Counting the bound states of the well e^(−r) − r e^(−4r)

In the continuum in three dimensions, H = −∇² + V(r) (ħ = 1, mass ½), with V(r) = −150(e^(−r) − r e^(−4r)). For E = 0, −10 and −30, limit the number N(ℓ) of levels below E with angular momentum ℓ, and the total Σ(2ℓ + 1)N(ℓ).

Limits and their constants are rounded outwards to the digits shown (lower ones down, upper ones up), before being turned into whole counts. The tables' limits and the percentages come from the printed numbers.

In t = ln r, N(ℓ) counts the levels of −d²/dt² − q below −λ², where λ = ℓ + ½ and q = r²(E − V). At E = 0, q = 150r²e^(−r) − 150r³e^(−4r), which peaks at r ≈ 2.0. As q ≤ 80.82 ≤ 9.5², only ℓ ≤ 8 can count (Hardy). Each nodal interval needs its own share of ∫q₊^p dt, where q₊ = max(q, 0) (Bargmann for p = 1, otherwise Glaser–Martin–Grosse–Thirring):
∫q₊ dt = 2325/16 ≈ 145.31, times 1/2, gives N ≤ 72.66/λ
∫q₊² dt = 331866099/40960 ≈ 8102.2, times 3/16, gives N ≤ 1520/λ³
∫q₊⁴ dt ≈ 3.70157×10⁷, times 945/8192, gives N ≤ 4270000/λ⁷
∫√q₊ dt ≈ 23.983, times 2/π, gives N ≤ 15.27, as V is monotonic (Calogero–Cohn)
Solvable wells in t, with y ∝ r^b, give both limits. Pöschl and Teller's c + Ay/(1 + y)² has ⌈(√(A + b²/4) − 2√(λ² − c))/b − ½⌉ levels. A negative count means none. Interval arithmetic proves:
(a) Aimed at ℓ = 6, y = (r/1.9)^(5/4) allows q ≥ −103.05 + 720y/(1 + y)², so N ≥ ⌈20.972 − 8√(λ² + 103.05)/5⌉.
(b) Aimed at ℓ = 0, y = (r/1.7)² allows q ≥ −10.61 + 328y/(1 + y)², so N ≥ ⌈8.569 − √(λ² + 10.61)⌉.
(c) Aimed at ℓ = 6, y = (r/1.9)^(5/2) allows q ≤ 12.35 + 300y/(1 + y)², so N ≤ ⌈6.447 − 4√(λ² − 12.35)/5⌉ for λ² > 12.35.
(d) Aimed at ℓ = 0, y = (r/1.7)² allows q ≤ 0.03 + 372y/(1 + y)², so N ≤ ⌈9.157 − √(λ² − 0.03)⌉.
The table has the three integral limits that depend on λ, which are to be rounded down, and the lettered ones, which are to be rounded up. Then come the range that all the limits prove, Calogero and Cohn's included, and the true N from a validated node count.
ℓ | p=1 | p=2 | p=4 | (a) | (b) | (c) | (d) | proved | N
0 | 145.4 | 12200 | 547000000 | 4.71 | 5.27 | none | 8.69 | 6–9 | 7
1 | 48.5 | 451 | 250000 | 4.55 | 4.98 | none | 7.67 | 5–8 | 7
2 | 29.1 | 97.3 | 7000 | 4.24 | 4.46 | none | 6.67 | 5–7 | 6
3 | 20.8 | 35.5 | 664 | 3.79 | 3.78 | none | 5.67 | 4–6 | 5
4 | 16.2 | 16.7 | 115 | 3.20 | 3.01 | 4.20 | 4.67 | 4–5 | 4
5 | 13.3 | 9.14 | 28.1 | 2.49 | 2.17 | 3.07 | 3.66 | 3–4 | 3
6 | 11.2 | 5.54 | 8.72 | 1.68 | 1.29 | 2.08 | 2.66 | 2–3 | 2
7 | 9.69 | 3.61 | 3.20 | 0.77 | 0.39 | 1.15 | 1.66 | 1–2 | 1
8 | 8.55 | 2.48 | 1.34 | −0.22 | −0.54 | 0.26 | 0.66 | 0–1 | 0
The total, 203, is bracketed by 6 + 15 + 25 + 28 + 36 + 33 + 26 + 15 = 184 and 9 + 24 + 35 + 42 + 45 + 44 + 39 + 30 + 17 = 285. For ℓ ≤ 8, Bargmann alone allows 1275, and all the integrals 601. Numerically, as λ rises from ½, N drops at λ ≈ 1.67, 2.91, 4.10, 5.24, 6.35, 7.43 and 8.48. These have Σλ ≈ 36.18 and Σλ³ ≈ 1518, which are 50% and 99.9% of their Lieb–Thirring limits, 72.66 and 1520.

At E = −10, q = 10r²(−1 + 15e^(−r) − 15r e^(−4r)), which peaks at r ≈ 1.5 and vanishes at 2.71. As q ≤ 51.59 ≤ 7.5², only ℓ ≤ 6 can count. The integrals are about 71.571, 2554.8, 4774600 and 14.829, so N ≤ 35.79/λ, 479.1/λ³, 550800/λ⁷ and 9.45.
Morse's c + A(2y − y²) has ⌈(√A − √(λ² − c))/|b| − ½⌉ levels.
(a) Aimed at ℓ = 4, y = (r/1.5)^(5/4) allows q ≥ −9.79 + 61(2y − y²), so N ≥ ⌈5.748 − 4√(λ² + 9.79)/5⌉.
(b) Aimed at ℓ = 0, y = (r/1.6)^(3/2) allows q ≥ −0.35 + 48(2y − y²), so N ≥ ⌈4.118 − 2√(λ² + 0.35)/3⌉.
(c) Aimed at ℓ = 4, y = (r/1.3)³ allows q ≤ 7.68 + 200y/(1 + y)², so N ≤ ⌈4.241 − 2√(λ² − 7.68)/3⌉ for λ² > 7.68.
(d) Aimed at ℓ = 0, y = (r/1.3)² allows q ≤ 0.01 + 216y/(1 + y)², so N ≤ ⌈6.866 − √(λ² − 0.01)⌉.
ℓ | p=1 | p=2 | p=4 | (a) | (b) | (c) | (d) | proved | N
0 | 71.6 | 3840 | 70600000 | 3.21 | 3.60 | none | 6.38 | 4–7 | 4
1 | 23.9 | 142 | 32300 | 2.97 | 3.04 | none | 5.37 | 4–6 | 4
2 | 14.4 | 30.7 | 903 | 2.54 | 2.40 | none | 4.37 | 3–5 | 3
3 | 10.3 | 11.2 | 85.7 | 1.99 | 1.75 | 2.82 | 3.37 | 2–3 | 3
4 | 7.96 | 5.26 | 14.8 | 1.36 | 1.09 | 1.88 | 2.37 | 2 | 2
5 | 6.51 | 2.88 | 3.62 | 0.68 | 0.43 | 1.08 | 1.37 | 1–2 | 1
6 | 5.51 | 1.75 | 1.13 | −0.03 | −0.24 | 0.33 | 0.37 | 0–1 | 1
The total, 94, is bracketed by 4 + 12 + 15 + 14 + 18 + 11 = 74 and 7 + 18 + 25 + 21 + 18 + 22 + 13 = 124.

At E = −30, q = 30r²(−1 + 5e^(−r) − 5r e^(−4r)), which peaks at r ≈ 0.98 and vanishes at 1.60. As q ≤ 22.46 ≤ 5.5², only ℓ ≤ 4 can count. The integrals are about 28.390, 432.73, 151070 and 9.1095, so N ≤ 14.20/λ, 81.14/λ³, 17430/λ⁷ and 5.80.
(a) Aimed at ℓ = 3, y = (r/0.98)^(3/2) allows q ≥ −1.61 + 24(2y − y²), so N ≥ ⌈2.765 − 2√(λ² + 1.61)/3⌉.
(b) Aimed at ℓ = 0, y = r^(3/2) allows q ≥ −0.6 + 22(2y − y²), so N ≥ ⌈2.626 − 2√(λ² + 0.6)/3⌉.
(c) Aimed at ℓ = 3, y = (r/0.91)⁴ allows q ≤ 7.9 + 64y/(1 + y)², so N ≤ ⌈1.562 − √(λ² − 7.9)/2⌉ for λ² > 7.9.
(d) Aimed at ℓ = 0, y = (r/0.74)^(5/2) allows q ≤ 0.22 + 112y/(1 + y)², so N ≤ ⌈3.763 − 4√(λ² − 0.22)/5⌉.
ℓ | p=1 | p=2 | p=4 | (a) | (b) | (c) | (d) | proved | N
0 | 28.4 | 650 | 2240000 | 1.85 | 2.01 | none | 3.63 | 3–4 | 3
1 | 9.47 | 24.1 | 1030 | 1.45 | 1.50 | none | 2.63 | 2–3 | 2
2 | 5.68 | 5.20 | 28.6 | 0.89 | 0.88 | none | 1.80 | 1–2 | 1
3 | 4.06 | 1.90 | 2.71 | 0.28 | 0.23 | 0.52 | 0.99 | 1 | 1
4 | 3.16 | 0.90 | 0.47 | −0.36 | −0.42 | −0.19 | 0.19 | 0 | 0
The total, 21, is bracketed by 3 + 6 + 5 + 7 = 21 and 4 + 9 + 10 + 7 = 30.